A few dressed operators in place of all of T1 and T2: 5 electrons in 5 orbitals of the pentadienyl radical with its C3–C4–C5–H11 dihedral at 45°

The pentadienyl radical (C₅H₇, SMILES C=C[CH]C=C, with its heavy atoms numbered from the left), turned about its C4–C5 bond so that the dihedral C3–C4–C5–H11 is 45° (from 0°). Bond lengths in Å: C3–C4 1.40; C4–C5 1.35. We keep 5 electrons in 5 atom-centred combinations of ROHF/6-31G orbitals of the doublet, and freeze the other 32. They are 1 = sp(C4→C5), 2 = sp(C5→C4), 3 = p(C3), 4 = p(C4), 5 = p(C5).

H = Σ h_pq E_pq + ½ Σ (pq|rs)(E_pq E_rs − δ_qr E_ps), where E_pq = a_p†a_q + b_p†b_q, and a and b annihilate up and down electrons. Our bounds are for this finite model, defined by these rounded integrals, with h_pq = h_qp, (pq|rs) = (qp|rs) = (rs|pq) and all others zero. Repulsion integrals under 2 were replaced by their mean field. All energies are in millihartree.
h11 = −2216, h22 = −2124, h33 = −1372, h44 = −1930, h55 = −1798, h12 = −630, h14 = −4, h15 = 5, h23 = −3, h24 = −1, h25 = 8, h34 = −111, h35 = −29, h45 = −95
(11|11) = 850, (11|22) = 546, (11|33) = 299, (11|44) = 620, (11|55) = 387, (22|22) = 832, (22|33) = 229, (22|44) = 395, (22|55) = 580, (33|33) = 558, (33|44) = 314, (33|55) = 208, (44|44) = 605, (44|55) = 312, (55|55) = 545
(12|12) = 15, (14|14) = 72, (15|15) = 3, (24|24) = 3, (25|25) = 66, (34|34) = 6, (35|35) = 2, (45|45) = 3
(11|12) = 21, (11|13) = 2, (11|15) = −2, (11|34) = −23, (11|35) = 9, (22|12) = 24, (22|25) = 2, (22|34) = −10, (22|35) = 16, (33|12) = −2, (33|15) = −5, (33|25) = −8, (33|34) = −11, (33|35) = 9, (33|45) = −3, (44|14) = 2, (44|34) = −14, (44|35) = 7, (44|45) = −4, (55|12) = 3, (55|25) = 2, (55|34) = −6, (55|35) = 14, (55|45) = −4
(12|45) = 4, (13|14) = −6, (14|15) = 6, (14|23) = 2, (14|24) = 4, (14|25) = 16, (15|24) = 2, (15|25) = 5, (23|25) = 2, (24|25) = 5

Can we bound the energy E of the lowest doublet to within 1 with a few well-chosen sums of cubic operators? The variational 2-RDM (two-electron reduced density matrix) lower bound, or bootstrap, is a semidefinite program. Its unknowns are the one- and two-body moments (expectation values), and it minimizes ⟨H⟩ under conditions that the true state meets. The moments that it finds, the minimizer, need not be those of any state. They can be taken real, and averaged over spin rotations. For an open shell, averaging over rotations makes the program smaller but the bound weaker. We start with the sum rules ⟨N⟩ = 5, ⟨E_pq N⟩ = 5⟨E_pq⟩ and ⟨S²⟩ = ¾, and with ⟨O†O⟩ ≥ 0 for every O that removes two electrons (the P condition), adds two (Q) or moves one (G). The three-index conditions T1 and T2 are large, so we impose them only on a few chosen operators, such as eigenvectors of their matrices at the current minimizer. Each can give a separate inequality, or a row of a small matrix, which covers their combinations too. At each step we try further conditions, shortlist them by their results, and from that list keep the cheapest that meets the target, or else the cheapest that gains at least half as much as the best.

For orbital 1, say, α1 = a1†a1, β1 = b1†b1, α1′ = 1 − α1, n1 = E11, q1 = n1 − 1, S1 is its spin, and s1 projects on single occupation. A configuration lists the number of electrons in each orbital. The upper bound comes from a trial state, here the lowest doublet eigenvector, at −6947.63. Its main configurations, with their weights rounded down, are 11111 34.7%, 20111 13.6%, 02111 13.5%, 11201 6.9%, 11021 6.7%, 20201 3.1%. Numbers are computed in floating point unless they are called proved. Proved bounds are rounded outwards. Unproved energies and gains can be off by 1 in their last digit, as we round them so that they add up. Working uses the printed numbers, an expectation value given without working uses the unrounded moments, and a 0 may be a small number rounded.

Step 1. P, Q and G give −6954.65, which leaves a gap of 7.02. We show a few of the moments, rounded, in units of 10⁻⁴. We mostly pick ones that differ a lot from the trial state's, or that a test below depends on.
moment | meaning | trial state | minimizer
q2q5 | excess electrons in sp(C5→C4) times excess electrons in p(C5) | −244 | −328
S1·S4 | spin correlation of sp(C4→C5) and p(C4) | 155 | 254
S1·S5 | spin correlation of sp(C4→C5) and p(C5) | −228 | −417
S2·S4 | spin correlation of sp(C5→C4) and p(C4) | −165 | −263
S2·S5 | spin correlation of sp(C5→C4) and p(C5) | 215 | 397
E54 | an electron from p(C4) to p(C5) | 4594 | 4692
E41² | a pair from sp(C4→C5) to p(C4) | −74 | −223
Against the trial state, the minimizer changes the terms of H that move no electrons by −10.8. Among the others, it saves most on moving an electron from p(C4) to p(C5) (−2.1), then a pair from sp(C4→C5) to p(C4) (−1.1), then a pair from sp(C5→C4) to p(C5) (−0.7).

Erdahl's T1 condition is ⟨O†O + OO†⟩ ≥ 0 for any sum O of products of three annihilators. The three-body terms cancel. T2 is like T1, but for products of a creator followed by two annihilators.
We count one eigenvector for each spin multiplet, and mark the quartets with a star. T1's lowest eigenvalues are −90, −58, −38, −29, −28, −25, −24, −22, −19, −15, −14. T2's lowest eigenvalues are −132, −110, −103, −73, −70, −65, −62, −61*, −54, −50, −50. The lowest eigenvector of T2 begins 0.54 a3†a5b3 + 0.37 a3†b3a3 + 0.33 a4†a5b4 + 0.32 b3†b5b3 + 0.22 a5†a5b3. These terms carry 69% of its weight, and on their own give ⟨O†O + OO†⟩ = 706, so the small terms are what makes it negative.

To find the numbered tests, we scan thousands of simple three-index inequalities at the minimizer, and pick a few that it breaks, favouring short ones with a large estimated gain.

(1) This tests the spins and occupations of sp(C4→C5), sp(C5→C4) and p(C5) with the T1 operators u = a1a2b5 and v = b1a2a5, writing (u,v) for ⟨u†v + vu†⟩.
(u,u) = ⟨α1α2β5 + α1′α2′β5′⟩ = ⟨¼ + ¼ q1q2 + ¼ q1q5 + ¼ q2q5 + ⅓ S1·S2 − ⅓ S1·S5 − ⅓ S2·S5⟩ = 2500 + ¼(−4362) + ¼(327) + ¼(−328) + ⅓(−4225) − ⅓(−417) − ⅓(397) ≈ 7.6
(v,v) = ⟨β1α2α5 + β1′α2′α5′⟩ = ⟨¼ + ¼ q1q2 + ¼ q1q5 + ¼ q2q5 − ⅓ S1·S2 − ⅓ S1·S5 + ⅓ S2·S5⟩ = 2500 + ¼(−4362) + ¼(327) + ¼(−328) − ⅓(−4225) − ⅓(−417) + ⅓(397) ≈ 3089
(u,v) = ⟨−a1†b5†b1a5⟩ = ⟨⅔ S1·S5⟩ = ⅔(−417) = −278
For O = 12u + v, (O,O) = 144(7.6) + 3089 + 24(−278) ≈ −2489, which is impossible. The trial state gives 842.

T2′ extends T2 by letting each of its two squares add its own single annihilators, on any of the same orbitals, to O. Three sets in braces give the orbitals for each of O's three factors. Eigenvectors halfway to the trial state are taken at the mean of its moments and the minimizer's.
A condition's cost is its number of Lagrange multipliers: one for an equation or inequality, and r(r + 1)/2 for each spin block with r rows, which makes 1000 for P, Q and G. Its gain is the rise in the bound when we add it and solve again.
To search for good orbitals for a type of condition, we estimate the gains of many choices, solve with up to three of the most promising, and list the best. Other candidates may just take the orbitals of a numbered test. In all we solve with 12 conditions, and list 11.
condition | cost | gain
lowest T1 eigenvector | 1 | 1.01
lowest T2 eigenvector | 1 | 1.03
T1 on {1}{2}{5} | 4 | 1.50
9 lowest T1 eigenvectors as separate inequalities | 9 | 2.78
9 lowest T2 eigenvectors as separate inequalities | 9 | 1.81
9 lowest T2 eigenvectors as one matrix | 37 | 2.30
9 lowest T2 eigenvectors halfway to the trial state as one matrix | 37 | 3.37
9 lowest T1 eigenvectors as one matrix | 45 | 3.80
9 lowest T1 eigenvectors halfway to the trial state as one matrix | 45 | 4.61
T2′ on the commutators [H, a_p] | 120 | 0.00
T1 on {1,4}{4,5}{2,3,5} | 218 | 4.18
We keep the 9 lowest T1 eigenvectors as separate inequalities, and the gap falls to 4.24.

Step 2.
moment | meaning | trial state | minimizer
s3 | p(C3) singly occupied | 7227 | 7358
S3·S4 | spin correlation of p(C3) and p(C4) | −4048 | −3856
S4·S5 | spin correlation of p(C4) and p(C5) | −1872 | −2240
E54 | an electron from p(C4) to p(C5) | 4594 | 4930
E43E54 | electrons from p(C3) to p(C4) and from p(C4) to p(C5) | 3141 | 3400

T1's lowest eigenvalues are −43, −34, −26, −25, −22, −17, −16, −12, −12, −11*, −8.8. T2's lowest eigenvalues are −49, −47, −42, −39, −37, −35, −34, −32, −31, −30, −28. The lowest eigenvector of T2 begins 0.39 a2†b5a5 + 0.25 b5†b4b3 − 0.23 a2†b3a3 − 0.22 b5†b5b4 − 0.20 b3†b4b3. These terms carry 36% of its weight, and on their own give ⟨O†O + OO†⟩ = 330.

(2) This tests the amplitude for moving an electron from p(C3) to p(C5) with the T1 operators u = a3b3a4 and v = a3b4a5.
(u,u) = ⟨α3β3α4 + α3′β3′α4′⟩ = ⟨½ − ½ s3 + ½ q3q4⟩ = 5000 − ½(7358) + ½(−2290) = 176
(v,v) = ⟨α3β4α5 + α3′β4′α5′⟩ = ⟨¼ + ¼ q3q4 + ¼ q3q5 + ¼ q4q5 − ⅓ S3·S4 + ⅓ S3·S5 − ⅓ S4·S5⟩ = 2500 + ¼(−2290) + ¼(−356) + ¼(−1072) − ⅓(−3856) + ⅓(1410) − ⅓(−2240) = 4072.5
(u,v) = ⟨a5†b4†b3a4⟩ = ⟨⅙ E53 + ⅙ E53q4 + ⅓ E43E54⟩ = ⅙(82) + ⅙(−1549) + ⅓(3400) ≈ 889
For O = 5u − v, (O,O) = 25(176) + 4072.5 − 10(889) = −417.5, which is impossible. The trial state gives 72. Mixing in 417.5/489.5 ≈ 85% of the trial state would repair it, so alone it can close at most that much of the gap.

We solve with 12 conditions, and list 10.
condition | cost | gain
lowest T1 eigenvector | 1 | 0.57
(2) alone | 1 | 0.46
9 lowest T1 eigenvectors as separate inequalities | 9 | 1.12
9 lowest T2 eigenvectors as separate inequalities | 9 | 0.80
18 lowest T2 eigenvectors as separate inequalities | 18 | 0.86
9 lowest T1 eigenvectors as one matrix | 45 | 1.67
9 lowest T2 eigenvectors as one matrix | 45 | 1.15
9 lowest T2 eigenvectors halfway to the trial state as one matrix | 45 | 1.63
9 lowest T1 eigenvectors in one matrix with those kept | 171 | 2.29
T1 on {3,5}{1,4,5}{2,3,5} | 259 | 2.03
We keep the 9 lowest T1 eigenvectors as one matrix, and the gap falls to 2.57.

Step 3.
moment | meaning | trial state | minimizer
q4 | excess electrons in p(C4) | −118 | 0
q5 | excess electrons in p(C5) | 71 | −42
S1·S2 | spin correlation of sp(C4→C5) and sp(C5→C4) | −4163 | −4191
S2·S4 | spin correlation of sp(C5→C4) and p(C4) | −165 | −206
E41² | a pair from sp(C4→C5) to p(C4) | −74 | −137

T1's lowest eigenvalues are −31, −19, −13, −13, −11, −9.6, −9.1*, −8.2, −7.2, −6.6*, −5.1. T2's lowest eigenvalues are −45, −36, −27, −24, −22, −21, −20, −19, −18*, −17, −17. The lowest eigenvector of T2 begins 0.39 a3†a5b3 + 0.28 a3†b3a3 − 0.27 a4†a5b3 − 0.24 a2†b5a5 + 0.21 a4†b5a3. These terms carry 41% of its weight, and on their own give ⟨O†O + OO†⟩ = 1183.

(3) This tests the spins and occupations of sp(C4→C5), sp(C5→C4) and p(C4) with the T2 operators u = b2†a1a2 and v = b4†a1a4.
(u,u) = ⟨α1α2β2′ + α1′α2′β2⟩ = ⟨½ s2 + ⅔ S1·S2⟩ = ½(5592) + ⅔(−4191) = 2
(v,v) = ⟨α1α4β4′ + α1′α4′β4⟩ = ⟨½ s4 + ⅔ S1·S4⟩ = ½(6579) + ⅔(192) = 3417.5
(u,v) = ⟨−a2†b4†b2a4⟩ = ⟨⅔ S2·S4⟩ = ⅔(−206) ≈ −137
For O = 20u + v, (O,O) = 400(2) + 3417.5 + 40(−137) = −1262.5, which is impossible. The trial state gives 3832. So alone it can close at most 1262.5/5094.5 ≈ 25% of the gap.

We solve with 12 conditions, and list 10.
condition | cost | gain
lowest T2 eigenvector | 1 | 0.05
(3) alone | 1 | 0.04
9 lowest T1 eigenvectors as separate inequalities | 9 | 0.32
9 lowest T2 eigenvectors as separate inequalities | 9 | 0.24
18 lowest T2 eigenvectors as separate inequalities | 18 | 0.29
9 lowest T1 eigenvectors as one matrix | 37 | 0.46
9 lowest T2 eigenvectors as one matrix | 37 | 0.30
14 lowest T1 eigenvectors as one matrix | 81 | 0.62
T1 on {1,2}{1,2,3}{2,3,5} | 146 | 0.47
9 lowest T1 eigenvectors in one matrix with those kept | 352 | 1.16
We keep the 14 lowest T1 eigenvectors as one matrix, and the gap falls to 1.95.

Step 4.
moment | meaning | trial state | minimizer
q5 | excess electrons in p(C5) | 71 | 144
q2q5 | excess electrons in sp(C5→C4) times excess electrons in p(C5) | −244 | −268
S1·S2 | spin correlation of sp(C4→C5) and sp(C5→C4) | −4163 | −4192
S4·S5 | spin correlation of p(C4) and p(C5) | −1872 | −1956
E54 | an electron from p(C4) to p(C5) | 4594 | 4611
Against the trial state, the minimizer changes the terms of H that move no electrons by −4.59. Among the others, it saves most on moving an electron from p(C4) to p(C5) (−0.37), then a pair from sp(C5→C4) to p(C5) (−0.20).

T1's lowest eigenvalues are −15, −11, −9.5, −6.8, −6.4*, −5.1, −3.7, −3.3*, −3.2, −2.9, −2.2. T2's lowest eigenvalues are −21, −20, −17, −15, −12, −12, −12, −11*, −10, −9.9*, −9.4*. The lowest eigenvector of T2 begins 0.31 a2†a3b2 + 0.27 a1†a3b1 + 0.23 a4†a5b3 − 0.20 a2†a5b2 + 0.18 a3†a5b4. These terms carry 29% of its weight, and on their own give ⟨O†O + OO†⟩ = 179.

(4) This tests the spins and occupations of sp(C4→C5), sp(C5→C4) and p(C5) with the T1 operators u = a1a2b5 and v = b1a2a5.
(u,u) = ⟨α1α2β5 + α1′α2′β5′⟩ = ⟨¼ + ¼ q1q2 + ¼ q1q5 + ¼ q2q5 + ⅓ S1·S2 − ⅓ S1·S5 − ⅓ S2·S5⟩ = 2500 + ¼(−4406) + ¼(268) + ¼(−268) + ⅓(−4192) − ⅓(−237) − ⅓(224) = 5.5
(v,v) = ⟨β1α2α5 + β1′α2′α5′⟩ = ⟨¼ + ¼ q1q2 + ¼ q1q5 + ¼ q2q5 − ⅓ S1·S2 − ⅓ S1·S5 + ⅓ S2·S5⟩ = 2500 + ¼(−4406) + ¼(268) + ¼(−268) − ⅓(−4192) − ⅓(−237) + ⅓(224) = 2949.5
(u,v) = ⟨−a1†b5†b1a5⟩ = ⟨⅔ S1·S5⟩ = ⅔(−237) = −158
For O = 18u + v, (O,O) = 324(5.5) + 2949.5 + 36(−158) = −956.5, which is impossible. The trial state gives 968.

We solve with 11 conditions, and list 10.
condition | cost | gain
lowest T1 eigenvector | 1 | 0.15
lowest T2 eigenvector | 1 | 0.12
(4) with any coefficients | 3 | 0.08
9 lowest T1 eigenvectors as separate inequalities | 9 | 0.28
9 lowest T2 eigenvectors as separate inequalities | 9 | 0.25
18 lowest T2 eigenvectors as separate inequalities | 18 | 0.34
9 lowest T1 eigenvectors as one matrix | 31 | 0.39
9 lowest T2 eigenvectors as one matrix | 37 | 0.32
T1 on {2}{1,2}{3,4,5} | 51 | 0.33
9 lowest T1 eigenvectors in one matrix with those kept | 713 | 1.12
We keep the 9 lowest T1 eigenvectors in one matrix with those kept, and the gap falls to 0.83.

These four additions cost 848, and meet the target. Leaving out each addition in turn would lose 0.00, 0.00, 0.00 and 1.12. So step 3's addition, the costliest that the target can spare, could now be dropped, which would save 81 and leave a gap of 0.83. For comparison, P, Q and G would leave 0.77 with all of T1 at a cost of 875, or 0.10 with all of T2′ at a cost of 10455.

For the member of the multiplet with Sz = S, which S₊ annihilates, instead of the average over rotations, P, Q and G alone would cost 2795 and leave an energy gap of 1.88.

For the conditions that we kept, the Lagrange multipliers write H as a constant plus terms with nonnegative expectation values (a sum-of-squares certificate, too long to print). Rounding them and the trial state, checking in exact arithmetic and rounding the result outwards proves −6948.47 ≤ E ≤ −6947.62.
Evaluating the certificate in the trial state shows where the remaining gap is, rounded so as to add up: 0.08 in P, 0.03 in Q, 0.28 in G and 0.44 in step 4's addition. The other conditions have under 0.01 each.